Temple and Schur bounds for Cu₆ as a fan of 4 triangles

All 6 sites are Cu²⁺ (s = 1/2). H = Σ J Sᵢ·Sⱼ over 9 bonds (model values, cm⁻¹):
J = 60 on 3–6, 4–6, 5–6
J = 40 on 1–6, 2–6, 4–5
J = −10 on 1–2, 2–3, 3–4
Bound E(S), the lowest energy of total spin S, and find the ground state's spin.

Bounds are rounded outwards (lower ones down, upper ones up), and the squared elements w and the terms of Schur's sum are rounded up. Errors and differences come from the printed numbers.

With S(…) summing spins, H is H₀ = −10 S(1,3)·S₂ + 40 S₄·S₅ + 60 S(1…5)·S₆ plus V = −20 S₁·S₆ − 20 S₂·S₆ − 10 S₃·S₄. If S(1,3), S(1,2,3), S(4,5) and S(1…5) have spins a, b, c and d, H₀ has Kambe's levels ε = 5 a(a+1) − 5 b(b+1) + 20 c(c+1) − 30 d(d+1) + 30 S(S+1) − 48.75. Piece by piece,
  −20 S₁·S₆ ≥ −20×(1/2)×(1/2) = −5
  −20 S₂·S₆ ≥ −20×(1/2)×(1/2) = −5
  −10 S₃·S₄ ≥ −10×(1/2)×(1/2) = −2.5
So V ≥ −5 − 5 − 2.5 = −12.5.

By Weyl, a sector's nth level is at least its nth ε − 12.5; ρ is this bound for n = 2. Its first Kambe state has ⟨H⟩ = η ≥ E, where each bond of V adds J × projection factors × the dot product of the groups it joins. V's squared elements w to other states follow from 6j symbols, and only nonzero ones are listed. Temple gives E ≥ η − Σw/(ρ − η) if η < ρ. The Schur complement gives E ≥ L if L < ρ and Σ w/(ε − 12.5 − L) ≤ η − L.

S = 1, 9 multiplets: (a, b, c, d) = (1, 3/2, 0, 3/2) at ε = −110, (1, 3/2, 1, 3/2) at −70, (0, 1/2, 1, 3/2) at −65, (1, 1/2, 1, 3/2) at −55, …
  η = −110 − 20×(1/3)×(−5/4) − 20×(1/3)×(−5/4) + 0 = −280/3, between −93.334 and −93.333, and ρ = −82.5.
  To (1, 3/2, 1, 3/2) at −70: w = 10²×5/48 < 10.42
  To (0, 1/2, 1, 3/2) at −65: w = 10²×1/16 = 6.25
  To (1, 1/2, 1, 3/2) at −55: w = 10²×1/48 < 2.084
  To (0, 1/2, 0, 1/2) at −15: w = 20²×1/6 < 66.67
  To (1, 1/2, 0, 1/2) at −5: w = (−20 + 2×20)²×1/18 < 22.23
  Temple: E ≥ −93.334 − 107.654/10.833 ≥ −103.28.
  Schur: L = −95.8 works, as 10.42/13.3 + 6.25/18.3 + 2.084/28.3 + 66.67/68.3 + 22.23/78.3 ≤ 0.784 + 0.342 + 0.074 + 0.977 + 0.284 = 2.461 ≤ 2.466.

S = 2, 5 multiplets: (a, b, c, d) = (1, 3/2, 1, 5/2) at ε = −100, (1, 3/2, 0, 3/2) at 10, (1, 3/2, 1, 3/2) at 50, (0, 1/2, 1, 3/2) at 55, …
  η = −100 − 20×(1/5)×(−7/4) − 20×(1/5)×(−7/4) − 10×(1/3)×(1/2)×(3/2) = −88.5, and ρ = −2.5.
  To (1, 3/2, 1, 3/2) at 50: w = (−20 − 20)²×1/25 = 64
  To (0, 1/2, 1, 3/2) at 55: w = 20²×3/20 = 60
  To (1, 1/2, 1, 3/2) at 65: w = (−20 + 2×20)²×1/20 = 20
  Temple: E ≥ −88.5 − 144/86 ≥ −90.18.
  Schur: L = −89.6 works, as 64/127.1 + 60/132.1 + 20/142.1 ≤ 0.504 + 0.455 + 0.141 = 1.1 ≤ 1.1.

Diagonalization certifies −94.90752 ≤ E(1) ≤ −94.90751. Errors from that upper end, relative to η − E ≈ −93.333 + 94.90751 = 1.57451, with Schur and Ritz keeping the lowest Kambe states exactly:
  Weyl: ≥ −122.5 (1752%)
  Temple: ≥ −103.28 (532%)
  1 state: ≥ −95.8 (57%), ≤ −93.333 (100%)
  2 states: ≥ −95.15 (15%), ≤ −93.61 (82%)
  3 states: ≥ −95.002 (6.0%), ≤ −93.70 (77%)
  5 states: ≥ −94.946 (2.4%), ≤ −94.60 (20%)
  8 states: ≥ −94.90756 (<0.01%), ≤ −94.90724 (0.017%)
With the true second level, about −66.03, in place of ρ, Temple's formula would give −93.333 − 107.654/27.303 ≈ −97.28, an error of 151%.

For other spins Weyl gives E(0) ≥ −87.5 from (0, 1/2, 0, 1/2), E(3) ≥ 67.5 from (1, 3/2, 1, 5/2). So S = 1 is lowest, by between −89.6 + 94.90751 = 5.30751 and −88.5 + 94.90752 = 6.40752 cm⁻¹.